A particle in a convex hexagon

The vertices are A(4, 0), B(8, 3), C(6, 6), D(2, 6), E(1, 5) and F(0, 2). Bound the lowest eigenvalue λ of the continuum −∇² with hard walls.

Bounds are rounded outwards (lower ones down, upper ones up), and mean energies are rounded up. Gaps and errors come from the printed bounds.

Each side has a linear function d that vanishes on it, and a point's distance from it is d/|∇d|.

side | function | length | value at (4, 3) | length/distance
AB | d₁ = 4y + 12 − 3x | 5 | 12 | 25/12
BC | d₂ = 30 − 3x − 2y | √13 | 12 | 13/12
CD | d₃ = 6 − y | 4 | 3 | 4/3
DE | d₄ = x + 4 − y | √2 | 5 | 2/5
EF | d₅ = 3x + 2 − y | √10 | 11 | 10/11
FA | d₆ = x + 2y − 4 | 2√5 | 6 | 5/3

The area is S = 32, the perimeter P = 21.654, and the last column adds up to Q = 7.4758. As d₁ + 10d₃ + 3d₆ = 60, the inradius is R ≤ 60/(5 + 10 + 3√5) ≤ 2.764. With j = 2.4048255… the first zero of J₀, the classical inequalities for convex regions give:

name | inequality | bound
Hersch | λ ≥ (π/2R)² | 0.3229
Makai | λ ≥ (πP/4S)² | 0.2824
Faber–Krahn | λ ≥ πj²/S | 0.5677
Pólya–Szegő | λ ≤ j²Q/2S | 0.6756
Pólya | λ ≤ (πP/2S)² | 1.130

Next, |∇ψ|² = (1/2)(∂xψ − ∂yψ)² + (1/2)(∂xψ + ∂yψ)². The longest chords in these directions are (30/7)×(1, −1) (between D and (44/7, 12/7)) and (14/3)×(1, 1) (between C and (4/3, 4/3)). On a chord t×v, the squared derivative along v costs at least π²/t², so λ ≥ π²(49/1800 + 9/392) ≥ 0.4952.

Barta's bound is the infimum of −∇²φ/φ for a positive φ. With φ = d₁^0.8 d₂^0.7 d₃^0.5 d₄^0.1 d₅^0.9 d₆^0.5 that ratio is

4/d₁² + 2.73/d₂² + 0.25/d₃² + 0.18/d₄² + 0.9/d₅² + 1.25/d₆² − 1.12/(d₁d₂) + 3.2/(d₁d₃) + 1.12/(d₁d₄) + 18.72/(d₁d₅) − 4/(d₁d₆) − 1.4/(d₂d₃) + 0.14/(d₂d₄) + 8.82/(d₂d₅) + 4.9/(d₂d₆) − 0.1/(d₃d₄) − 0.9/(d₃d₅) + 1/(d₃d₆) − 0.72/(d₄d₅) + 0.1/(d₄d₆) − 0.9/(d₅d₆).

Exact Bernstein coefficients on 12 triangles show it to be at least 0.391. At (3.6, 3.5), where d = (15.2, 12.2, 2.5, 4.1, 9.3, 6.6), it is 0.3919. This bound is below Faber–Krahn's.

Crouzeix–Raviart elements prove λ₂ ≥ 1.34, so Temple's bound is mean − variance/(1.34 − mean). The trial states are d₁d₂d₃d₄d₅d₆ times a polynomial. The mean energy and variance below belong to the polynomial that is best for Temple, and Rayleigh's upper bound has its own.

degree | terms | mean | variance | Temple | Rayleigh | gap/Rayleigh | time
0 | 1 | 0.7144 | 0.1733 | 0.4373 | 0.7144 | 39% | 7 ms
1 | 3 | 0.6558 | 0.1017 | 0.5071 | 0.6384 | 21% | 8 ms
2 | 6 | 0.6900 | 0.102 | 0.5330 | 0.6194 | 14% | 7 ms
4 | 15 | 0.7029 | 0.0914 | 0.5594 | 0.6088 | 8.1% | 10 ms
6 | 28 | 0.7107 | 0.08845 | 0.5701 | 0.6057 | 5.9% | 20 ms
8 | 45 | 0.71461 | 0.0857 | 0.5775 | 0.60466 | 4.5% | 30 ms

Lehmann–Goerisch with 676 quintic finite-element functions gives 0.6039942 ≤ λ ≤ 0.6039951. Measured from the latter, Temple's error at degree 8 is about 40 times Rayleigh's. At E, with 153.4°, ψ grows as r^1.17, but these polynomials as r².